Gap of a frustration-free condensate with 3 modes

N bosons with annihilators a, b, c have the Hamiltonian H/N, where H = B₁†B₁ + B₂†B₂ + B₃†B₃ + B₄†B₄ + 2B₅†B₅ + B₆†B₆ and
B₁ = a² − ab
B₂ = a² − ac
B₃ = a² − c²
B₄ = ab − ac
B₅ = ac − b²
B₆ = bc − c²
Bound the least nonzero level Δ as N → ∞.

All bounds are rounded outwards (lower ones down, upper ones up). The percentage width comes from the printed bounds.

H is a sum of positive terms hᵢⱼ, one for each pair of particles. On monomials in the creation operators it acts by differentiation, and is an integer matrix. Two particles: H = [[6,−1,−1,0,0,−2], [−2,2,−1,0,0,0], [−2,−1,4,−4,0,0], [0,0,−2,4,0,0], [0,0,0,0,1,−2], [−2,0,0,0,−1,4]] on a²,ab,ac,b²,bc,c². So a pair term has norm at most 8.089.

Upper bounds. A condensate φ on which every B vanishes has zero energy. Move one boson to an eigenvector of the weighted sum of ∇B∇Bᵀ/|φ|². That state is an eigenstate of H/N up to an error of order 1/√N, so each nonzero eigenvalue x is at least Δ. For example, by amplitudes a:b:c,
1:1:1 has [[8,−5,−3], [−5,11,−6], [−3,−6,9]]/3, x(3x² − 28x + 63) = 0, so Δ ≤ (14 − √7)/3 ≤ 3.7848.

Lower bounds. H² sums products of pair terms that coincide (≥ 0), share one particle (T) or are disjoint (R ≥ 0). If T + tR ≥ κH for n particles and some fixed t, averaging over the n-subsets of N particles gives T + tR(n − 3)/(N − 3) ≥ κH(N − 2)/(n − 2). For large N the left side is at most H², so Δ ≥ κ/(n − 2). For n = 3, κ is the least generalized eigenvalue away from the zero mode. On the class of connected states on which H acts:
a³,a²b,a²c,ab²,abc,ac²,b³,b²c,bc²,c³: H = [[18,−2,−2,0,0,−2,0,0,0,0], [−6,10,−2,−2,−1,0,0,0,−2,0], [−6,−2,14,−4,−1,−2,0,0,0,−6], [0,−2,−4,8,−1,0,0,0,0,0], [0,−2,−2,−2,7,−4,−12,0,0,0], [−6,0,−2,0,−2,12,0,−4,0,0], [0,0,0,0,−2,0,12,0,0,0], [0,0,0,0,0,−4,0,6,−2,0], [0,−2,0,0,0,0,0,−2,6,−6], [0,0,−2,0,0,0,0,0,−2,12]], T = [[228,−38,−38,8,6,−36,0,8,4,12], [−114,68,−18,−16,−4,16,0,0,−12,24], [−114,−18,148,−50,−4,−22,12,4,12,−96], [24,−16,−50,48,−5,12,0,0,0,24], [36,−8,−8,−10,50,−54,−132,12,0,0], [−108,16,−22,12,−27,108,24,−40,8,0], [0,0,4,0,−22,8,96,0,0,0], [24,0,4,0,6,−40,0,26,−14,12], [12,−12,12,0,0,8,0,−14,28,−78], [12,8,−32,8,0,0,0,4,−26,102]], κ = −0.04073
That proves nothing.

Lower bounds on Δ as n grows. Knabe's version uses only the n-particle gap ε and the pair term's norm, and the other columns are κ/(n − 2):
n | largest matrix | gap ε of H ≥ | Knabe (ε − 8.089)/(n − 2) | t = 0 | t = 1 | t = 100 | seconds
3 | 10 | 3.311 | none | fails (≈ −0.041) | fails (≈ −0.041) | fails (≈ −0.041) | 0.02
4 | 15 | 7.19 | none | 0.811 | 1.40 | 3.685 | 0.03
5 | 21 | 11.58 | 1.16 | 1.28 | 2.09 | 3.749 | 0.03
7 | 36 | 19.84 | 2.3502 | 1.73 | 2.74 | 3.768 | 0.03
10 | 66 | 31.47 | 2.92 | 2.03 | 3.13 | 3.7759 | 0.04
15 | 136 | 50.54 | 3.26 | 2.25 | 3.38 | 3.7796 | 0.08
25 | 351 | 88.48 | 3.49 | 2.41 | 3.55 | 3.7820 | 0.6

So 3.7820 ≤ Δ ≤ 3.7848, a width of 0.074% of the upper bound. A worst state (uncertified) at n = 25, t = 100 has mean composition 34:32:34%, against 33:33:33% (100% in all before rounding) for the best condensate above.